The π population of C7 in [CH₂CHCHCHCHCHCHOH]⁺ from density matrices under an energy cap

C₇H₉O⁺ is the planar all-trans zigzag CH₂–CH–CH–CH–CH–CH–CH–OH, numbered 1 to 8 in that order. Its chain bonds lie in the yz plane at ±30° to +y, with the even atoms towards +z, and all its angles are 120°, with the zigzag continued by the H on O8. It has C1–C2 = 1.36, C2–C3 = 1.43, C3–C4 = 1.39, C4–C5 = 1.41, C5–C6 = 1.40, C6–C7 = 1.38, C7–O8 = 1.30, C–H = 1.09 and O–H = 0.97 Å. Ĥ is the Coulomb Hamiltonian of 8 π electrons (50 more are frozen) in 8 orbitals: π₁² π₂² π₃² π₄² of Hartree–Fock (RHF) in cc-pVDZ, and the 4 virtual π combinations closest to the STO-3G space. Its rounded integrals define a finite-basis problem, not the continuum one. Energies are in mEh, with totals counted from E(RHF) = −344.925 Eh. The Fock levels are π₁ −772 (73% on O8), π₂ −634 (28% on C4), π₃ −563 (28% on C2), π₄ −462 (28% on C4), π₅ −88 (31% on C5), π₆ 63 (24% on C7), π₇ 176 (24% on C6) and π₈ 246. Percentages are uncertified weights of orbitals on atoms and, below, of vectors in excitations i → a of the RHF determinant (only the largest are listed).

ψ is the lowest of 1764 ¹A′ states (in Cs), and A is the π population of C7, the number of electrons in its atomic orbital. Operators are projected on these states. Atomic orbitals are the valence STO-3G functions, projected on the active orbitals and Löwdin-orthogonalized. Enclose ⟨A⟩ in ψ by semidefinite programs over the 1108 elements of the one- and two-electron density matrices, given the electron number N, the spin S and an upper bound U on the energy. Bounds are rounded outwards. Widths are taken from the printed bounds; other table entries, intermediate steps and diagnostics use unrounded values.

The one-electron matrix of A has the rounded eigenvalues 0 (×7), 1. Filling the unrounded ones from either end with 4 pairs gives A₋ = 0 ≤ A ≤ A₊ = 2. Shell by shell, RHF gives 2×0.2197 (π₁) + 2×0.0076 (π₂) + 2×0.0435 (π₃) + 2×0.0831 (π₄) ≈ 0.708. Every state has ⟨O†O⟩ ≥ 0 for O ~ aa (D), a†a† (Q) and a†a (G), and ⟨O†O + OO†⟩ ≥ 0 for aaa (T1). For O ~ a†a that keep its spin and spatial symmetry, the eigenstate ψ also obeys 28 Brillouin equations ⟨[Ĥ, O]⟩ = 0 (B) and, being the lowest, stability, ⟨[O†, [Ĥ, O]]⟩ ≥ 0 (St). So ⟨A⟩ lies between the extremes of A over all density matrices that pass these tests and have ⟨Ĥ⟩ ≤ U; no gap is needed. With U = −67.82, from full CI, verified dual solutions give these intervals, whose widths are in units of 0.0337, the distance from RHF's 0.7078 to the uncertified true 0.7415:
conditions | largest block | seconds | energy ≥ | ⟨A⟩ | width
D and occupations ≤ 2 | 36 | 1.5 | −2880 | [A₋, A₊] | 59
DQ | 36 | 2.0 | −1078 | [A₋, 1.90] | 56
DQG | 64 | 4.4 | −82 | [0.53, 0.98] | 13
DQG + B | 64 | 4.5 | −82 | [0.67, 0.86] | 5.6
DQG + T1 | 168 | 13 | −70.7 | [0.64, 0.85] | 6.2
DQG + T1 + B | 168 | 13 | −70.7 | [0.706, 0.791] | 2.5

B removes 58% of the DQG width. It cannot raise the energy bound, since the relaxed set is closed under orbital rotations. T1 takes the distance from that bound to U from 14.18 to 2.88, for which a square-root law predicts a width of 0.45×√(2.88/14.18) ≈ 0.20; it is 0.21. Keeping occupations between 0 and 2, DQG + B gives [0.64, 0.93] without D, [0.66, 0.97] without Q and [0.20, 1.69] without G.

On states of this N and S, with the squares O†O sorted by O's spin, the DQG certificates read, with rounded multipliers, A − 0.53 ⪰ 0.00763(U − Ĥ) + squares, whose mean in ψ includes 33% from singlet G, 23% from singlet D and 20% from singlet Q; and 0.98 − A ⪰ 0.00785(U − Ĥ) + squares, whose mean in ψ includes 40% from singlet G, 21% from singlet D and 18% from singlet Q. DQG's extreme one-electron density matrices (uncertified) differ most in:
element | of A | at the minimum | in ψ | at the maximum
π₄–π₅ | 0.136 | −0.153 | −0.055 | 0.092
π₁–π₅ | 0.22 | −0.079 | 0.026 | 0.134
π₁–π₆ | 0.228 | −0.061 | 0.018 | 0.100
π₄–π₆ | 0.14 | −0.009 | 0.055 | 0.142
The minimum has |⟨[Ĥ, O]⟩| = 110 for the rotation of π₁ into π₅, and a violated doublet T1 condition, led by a(π₂) a(π₄) a(π₅). The maximum has |⟨[Ĥ, O]⟩| = 110 for the rotation of π₁ into π₆, and a violated doublet T1 condition, led by a(π₄) a(π₄) a(π₆).

Looser caps give these intervals, beside the extremes over genuine states under the same cap:
cap U | all ¹A′ states (uncertified) | DQG | DQG + B | DQG + B + St
none | – | [A₋, A₊] | [A₋, A₊] | [0.34, 1.67]
0 (RHF) | [0.28, 1.23] | [0.25, 1.29] | [0.56, 1.02] | [0.57, 1.02]
−63.6 (CISD) | [0.62, 0.87] | [0.50, 1.01] | [0.66, 0.87] | [0.66, 0.87]
−67.82 (full CI) | [0.735, 0.748] | [0.53, 0.98] | [0.67, 0.86] | [0.67, 0.86]

Under the RHF and CISD caps, DQG + B gives a narrower interval than perfect knowledge of which density matrices belong to states would. With no cap, B and St leave 66% of DQG's interval, and B alone 100%.